A moment bootstrap for the t–J model on a chain with four-rings and five sites per cell at n = 3/5

Spin-½ electrons move on an infinite one-dimensional lattice with sites A, B, C, D and E in each cell, and the operators c are projected so that no site is doubly occupied. Each cell's bonds, with the far end's cell offset in brackets, are of four types:
  α: A–B, A–C
  β: B–D, B–E, C–D, C–E
  γ: A–A(1)
  δ: B–C(1)
Coordination numbers are 4 for A, B and C, and 2 for D and E.

  H = Σ_bonds [−t T_ij + J(S_i·S_j − (1/4) n_i n_j)],

with T_ij = Σ_σ (c†_iσ c_jσ + h.c.), n_i = n_i↑ + n_i↓ and S_i the spin at i. Here t = 1 and J = 0.3. There are n = 3/5 electrons per site, or 3 per cell, and e is the ground-state energy per site. Which families of operators raise the lower bound on e most?

Bounds on e are rounded outwards (lower ones down, upper ones up). Gaps and percentages come from the rounded bounds.

For any operators O_a, the matrix ⟨O_a† O_b⟩ is positive semidefinite. The expectation values (moments) of a ground state averaged over the symmetries of H obey this. So the least energy of all symmetric moments that do, and that have the given density, is a lower bound, which a sum of squares certifies. Sites are named by position, so B1 is site B of cell 1. The equations of motion
  [c↑(A1), H] = −[c↑(A0) + c↑(B1) + c↑(C1) + c↑(A2)] − 0.075 [n(A0) + n(B1) + n(C1) + n(A2)] c↑(A1) + 0.15([S(A0) + S(B1) + S(C1) + S(A2)]·σ c(A1))↑ + 0.5 n(A1) [c↑(A0) + c↑(B1) + c↑(C1) + c↑(A2)] − (S(A1)·σ [c(A0) + c(B1) + c(C1) + c(A2)])↑,
  [c↑(B0), H] = −[c↑(A0) + c↑(D0) + c↑(E0) + c↑(C1)] − 0.075 [n(A0) + n(D0) + n(E0) + n(C1)] c↑(B0) + 0.15([S(A0) + S(D0) + S(E0) + S(C1)]·σ c(B0))↑ + 0.5 n(B0) [c↑(A0) + c↑(D0) + c↑(E0) + c↑(C1)] − (S(B0)·σ [c(A0) + c(D0) + c(E0) + c(C1)])↑,
  [c↑(D0), H] = −[c↑(B0) + c↑(C0)] − 0.075 [n(B0) + n(C0)] c↑(D0) + 0.15([S(B0) + S(C0)]·σ c(D0))↑ + 0.5 n(D0) [c↑(B0) + c↑(C0)] − (S(D0)·σ [c(B0) + c(C0)])↑
suggest which O to try, with σ the Pauli matrices.

Positive density matrices on single bonds, kept throughout, give e ≥ −1.4257. At that optimum the amplitudes g = ⟨c†_i↑ c_j↑⟩ around site A have Σg² = 4 × 0.250² ≈ 0.250, above Pauli's limit ⟨n↑⟩(1 − ⟨n↑⟩) = 0.250 × 0.750 ≈ 0.188. Operators are taken from windows: those of radius 0 to 2, counted in bonds, around the sites B0 C1 hold 2, 8 and 12 sites. Taking as O every c_i and c†_i in the largest window gives −1.1180. That optimum has Σg² = 2 × 0.110² + 2 × 0.196² ≈ 0.101. The site is empty, spin up or spin down with probabilities 0.392, 0.304 and 0.304, and Cauchy–Schwarz limits Σg² to 0.392 × 0.304 ≈ 0.119. With windows of radius 0, 1 and 2 this bound is −1.4257, −1.2761 and −1.1180.

Upper bounds come from trial states. Uncorrelated sites, filled at random, have energy −0.0432. A Fermi sea with one fixed spin direction on each site (a net spin of 0.30 per site) gives e ≤ −0.6727. Matrix-product states of bond dimension 16, 40 and 100 give e ≤ −0.7830, −0.7979 and −0.8059. A gap is the distance from a lower bound to −0.8059, relative to the energy −0.0432 + 0.8059 = 0.7627 gained over the uncorrelated sites.

Each round now tries every remaining family and keeps the best. One-site operators fill the window of radius 2, and the others that of radius 1, which has 8 bonds. Here a pair i, j is a bond; a triple i, j, k is any three connected sites; l is two bonds from i; ñ_i = n_i − 2/3. Adjoints and all spin components are included. The 4-site ρ is the density matrix of the sites A0 B0 A1 C1 and B0 C0 D0 E0. A ground state also has ⟨[H, O]⟩ = 0, which is tried for number-conserving O of low degree whose equation needs no new moments. Trials above a size limit were skipped. Each entry is the rise of the rounded lower bound, in percent of the distance 0.3121 from −1.1180 to the upper bound, and 0 stands for anything under 0.05.
family | new moments at first | round 1 | round 2 | round 3 | round 4 | round 5 | round 6
{n_i, S_i, c†_i c_j} | 118 | 25.5 | 0.5 | 0.7 | 0.1 | 0 | 0
c_i c_j | 22 | 0 | 0.1 | 0.1 | 0 | 0 | 0
ñ_i c_j | 74 | 21.0 | 2.1 | 3.0 | kept | kept | kept
S_i c_j | 97 | 64.5 | kept | kept | kept | kept | kept
S_i S_j | 24 | 2.5 | 0 | 0 | 0 | 0 | 0
ñ_i ñ_j | 14 | 0 | 0 | 0 | 0 | 0 | 0
c†_i c_j c_k | 596 | 27.3 | 3.9 | not tried | not tried | not tried | not tried
ñ_i ñ_j c_k | 291 | 4.2 | 0.4 | 0.9 | 0.4 | 0.4 | 0.5
c_i c_j c_k | 221 | 0 | 0 | 0.3 | 0.1 | 0.1 | 0
c_i c_l | 50 | 0 | 0 | 0 | 0 | 0 | 0
S_i c_l | 169 | 0 | 4.5 | kept | kept | kept | kept
4-site ρ | 92 | 28.1 | 1.6 | 0.8 | 0.4 | 0.6 | kept
⟨[H, O]⟩ = 0 | 0 | no equations | no equations | no equations | 0.5 | kept | kept
Once S_i c_j is in, the gain from S_i c_l grows from 0% to 4.5%. Most of what 4-site ρ offered in round 1 is also supplied by S_i c_j. Most of what {n_i, S_i, c†_i c_j} offered in round 1 is also supplied by S_i c_j.

In the ladder each row adds to those above it. The last columns are some uncertified means at one optimum. Sums and limits use their unrounded values.
added | moments | largest matrix | seconds for this solve alone | lower bound | gap | T_ij on α | T_ij on β | S_i·S_j on β | T_ij on γ | T_ij on δ | Σg² | its Cauchy–Schwarz limit
bonds only | 15 | 2 | <0.1 | −1.4257 | 81% | 0.999 | 0.708 | −0.188 | 1.000 | 0.998 | 0.250 | 0.125
c_i | 32 | 12 | <0.1 | −1.1180 | 41% | 0.439 | 0.618 | −0.215 | 0.784 | 0.723 | 0.101 | 0.119
S_i c_j | 129 | 28 | <0.1 | −0.9166 | 15% | 0.400 | 0.588 | −0.063 | 0.678 | 0.476 | 0.077 | 0.122
S_i c_l | 357 | 52 | 0.2 | −0.9025 | 13% | 0.380 | 0.568 | −0.067 | 0.653 | 0.510 | 0.071 | 0.120
ñ_i c_j | 485 | 68 | 0.3 | −0.8931 | 11% | 0.380 | 0.556 | −0.086 | 0.626 | 0.484 | 0.067 | 0.119
⟨[H, O]⟩ = 0 | 485 | 68 | 0.4 | −0.8916 | 11% | 0.354 | 0.563 | −0.084 | 0.643 | 0.490 | 0.067 | 0.119
4-site ρ | 524 | 68 | 0.5 | −0.8898 | 11% | 0.361 | 0.554 | −0.092 | 0.640 | 0.496 | 0.067 | 0.119
ñ_i ñ_j c_k | 937 | 110 | 1 | −0.8883 | 11% | 0.362 | 0.551 | −0.097 | 0.636 | 0.495 | 0.067 | 0.119
A spin with four neighbours has Σ_j S_i·S_j ≥ −1.5. In the row 'c_i', site A holds a spin with probability 0.608, which allows −0.912, yet the sum is −0.929. The later rows respect this to 0.01 at that site.

From the bound −0.8883 after round 6, leaving out c_i costs 0.1151; S_i c_j costs 0.0709; S_i c_l costs 0.0108; ñ_i c_j costs 0.0069; 4-site ρ costs 0.0021; ⟨[H, O]⟩ = 0 costs 0.0021; ñ_i ñ_j c_k costs 0.0015.

The gap 0.0824 of the best bound splits among the terms of H by the difference of their uncertified means:
term | coefficient per site | mean in the bound | in the best trial state | part of the gap
T_ij on α bonds | −0.4 | 0.3622 | 0.3282 | 0.014
S_i·S_j on α bonds | 0.12 | −0.0625 | −0.0351 | 0.003
T_ij on β bonds | −0.8 | 0.5514 | 0.5396 | 0.009
S_i·S_j on β bonds | 0.24 | −0.0971 | −0.0865 | 0.003
T_ij on γ bonds | −0.2 | 0.6355 | 0.4448 | 0.038
n_i n_j on γ bonds | −0.015 | 0.2733 | 0.3888 | −0.002
T_ij on δ bonds | −0.2 | 0.4950 | 0.4213 | 0.015
S_i·S_j on δ bonds | 0.06 | −0.0610 | −0.0242 | 0.002
Four smaller terms, not listed, make up 0.0002.

Result: −0.8883 ≤ e ≤ −0.8059, a gap of 11%. The best mean-field energy found, −0.6727, is too high by 0.1332 to 0.2156.